Contact forces on a line: energy bounds for AAAABC with masses 1 : 4 : 3

Particles on a continuous line, at zero total momentum, have H = Σpᵢ²/2mᵢ − Σgᵢⱼ δ(xᵢ − xⱼ), with ħ = 1, masses m_A = 1, m_B = 4 and m_C = 3, and couplings g_AA = 1, g_AB = 3, g_AC = 0 and g_BC = 1. Like particles are bosons. Bound the bottom E of the spectrum of AAAABC, and test its stability.

Bounds given as decimals are rounded outwards (lower ones down, upper ones up), and decimal values of ε down. Percentages come from the printed numbers.

Pairs. If the kinetic energy is shared out as Σaᵢⱼpᵢⱼ², with pᵢⱼ conjugate to xᵢ − xⱼ, each attractive pair contributes at least −g²/4a. With μ the reduced mass, the naive a = 1/(10μ) drops the pairs' overall motion, and Hall and Post's a = (mᵢ + mⱼ)/(2μΣm) does not. Their optimized version also mixes spectators' momenta into each pᵢⱼ (particles are numbered alphabetically). Percentages are gaps to the best upper bound, relative to its size.
The attractive pairs AA, AB and BC get a = (1/5, 1/8, 7/120) and E ≥ 6 × (−5/4) + 4 × (−18) − 30/7 = −1173/14 (232%), or a = (2/11, 25/88, 49/264) and E ≥ 6 × (−11/8) + 4 × (−198/25) − 66/49 ≥ −41.28 (64%). With p₁₂ = (p₁ − p₂)/2, p₁₅ = (p₁ − p₅)/2 − (1/3)(p₂ + p₃ + p₄ + p₆) and p₅₆ = (p₅ − p₆)/2 + (7/16)(p₁ + p₂ + p₃ + p₄), the shares can be a = (0.1923, 0.4427, 0.2367), rounded down, and E ≥ −29.19 (16%).

Orderings. Cut space into the orderings of the particles, and split each contact's g into shares y and y′ for the two orderings that meet there. In one ordering, give the particles numbers u that step up by y from left to right. Completing the squares |∂ᵢΨ + 2mᵢuᵢΨ|², with Σmu shifted to 0, absorbs those shares and leaves the energy ε = −2[Σmu² − (Σmu)²/Σm], so E ≥ min ε. One choice is y = g/2. Another is Barta's, 2mᵢuᵢ = −∂ᵢ ln ψ for ψ = exp(−Σκᵢⱼ|xᵢ − xⱼ|) with κ = μg, and then ε is ψ's local energy. Mirror images are counted together.
Here κ = 1/2 (AA), 12/5 (AB), 0 (AC) and 12/7 (BC).
ordering | ε for y = g/2 | 2mu from ψ | its ε
AAAABC | −377/11 | −39/10, −29/10, −19/10, −9/10, 276/35, 12/7 | −22.29
AAAACB | −97/11 | −39/10, −29/10, −19/10, −9/10, −12/7, 396/35 | −30.52
AAABAC | −43 | −39/10, −29/10, −19/10, 108/35, 39/10, 12/7 | −229/10
AAABCA | −265/11 | −39/10, −29/10, −19/10, 108/35, 12/7, 39/10 | −229/10
AAACAB | −185/11 | −39/10, −29/10, −19/10, −12/7, −9/10, 396/35 | −30.52
AAACBA | −125/11 | −39/10, −29/10, −19/10, −12/7, 228/35, 39/10 | −1891/70
AABAAC | −467/11 | −39/10, −29/10, −12/7, 29/10, 39/10, 12/7 | −24.48
AABACA | −353/11 | −39/10, −29/10, −12/7, 29/10, 12/7, 39/10 | −24.48
AABCAA | −181/11 | −39/10, −29/10, −12/7, 12/7, 29/10, 39/10 | −24.48
AACAAB | −235/11 | −39/10, −29/10, −12/7, −19/10, −9/10, 396/35 | −30.52
AACABA | −257/11 | −39/10, −29/10, −12/7, −19/10, 228/35, 39/10 | −1891/70
ABAAAC | −449/11 | −39/10, −228/35, 19/10, 29/10, 39/10, 12/7 | −1891/70
ABAACA | −339/11 | −39/10, −228/35, 19/10, 29/10, 12/7, 39/10 | −1891/70
ACAAAB | −313/11 | −39/10, −12/7, −29/10, −19/10, −9/10, 396/35 | −30.52
BAAAAC | −419/11 | −396/35, 9/10, 19/10, 29/10, 39/10, 12/7 | −30.52
Halving is limited by AAABAC, where u = (0, 1/2, 1, 5/2, 4, 4) and E ≥ −2[361/4 − (55/2)²/11] = −43 (71%). Barta's choice is limited by AAAACB, and gives E ≥ −30.52 (21%).

Best shares. Maximizing min ε, with y + y′ ≥ g at each contact, is a convex problem, whose solution is rounded here. The last column compares its multipliers with the orderings' probabilities in the best one-term trial state, each rounded so that they add up to 1.
ordering | y | ε | probability
AAAABC | 0.5, 0.5, 0.5, 1.536, −0.487 | −25.29 | 0.077 / 0.086
AAAACB | 0.5, 0.5, 0.5, 0.128, 1.487 | −25.28 | 0.022 / 0.017
AAABAC | 0.5, 0.5, 1.504, 1.464, −1.535 | −25.30 | 0.136 / 0.149
AAABCA | 0.5, 0.5, 1.419, 0.057, 1.535 | −25.29 | 0.075 / 0.078
AAACAB | 0.5, 0.5, 0.601, −0.128, 1.638 | −25.31 | 0.020 / 0.016
AAACBA | 0.5, 0.5, 0.641, 0.943, 1.362 | −25.28 | 0.050 / 0.045
AABAAC | 0.5, 1.457, 1.496, 0.5, −1.524 | −25.29 | 0.152 / 0.159
AABACA | 0.5, 1.409, 1.581, −1.089, 1.524 | −25.28 | 0.082 / 0.084
AABCAA | 0.5, 1.366, 0.5, 1.089, 0.5 | −25.29 | 0.071 / 0.069
AACAAB | 0.5, 1.049, −0.601, 0.5, 1.644 | −25.29 | 0.021 / 0.018
AACABA | 0.5, 1.071, −0.641, 1.634, 1.356 | −25.30 | 0.051 / 0.048
ABAAAC | 1.406, 1.543, 0.5, 0.5, −1.508 | −25.29 | 0.113 / 0.111
ABAACA | 1.376, 1.591, 0.5, −1.071, 1.508 | −25.29 | 0.060 / 0.058
ACAAAB | 1.49, −1.049, 0.5, 0.5, 1.624 | −25.28 | 0.024 / 0.021
BAAAAC | 1.594, 0.5, 0.5, 0.5, −1.49 | −25.30 | 0.046 / 0.041
So E ≥ −25.31, and with six decimals in y, E ≥ −25.285 (0.26%, 0.1 s).

Upper bounds. The state exp(−Σ c × gap between neighbours) is continuous if each rate c depends only on the two groups that the gap separates, and an ordering then has weight Π1/c, as does its mirror image.
Barta's ψ has c = 39/10 (A|AAABC), 396/35 (B|AAAAC), 12/7 (C|AAAAB), 34/5 (AA|AABC), 729/70 (AB|AAAC), 393/70 (AC|AAAB), 48/5 (BC|AAAA), 87/10 (AAA|ABC) and 298/35 (AAB|AAC), and the weighted mean of its unrounded ε gives E ≤ −25.09. Rates (4, 11, 2.1, 7, 10, 5.8, 10, 9.1, 8.5) give −25.178, and a sum of six such terms gives −25.219 (7.4 s).

Result. The same method bounds the fragments, whose energies are the break-up thresholds. For the whole cluster, −25.285 ≤ E ≤ −25.219. The thresholds obey E(AAAAB) ≥ −24.245, E(AAABC) ≥ −16.481, E(AAAB) + E(AC) ≥ −15.473 and E(AABC) + E(AA) ≥ −9.894, and the rest are no lower than the last, so AAAABC is stable by at least 0.97.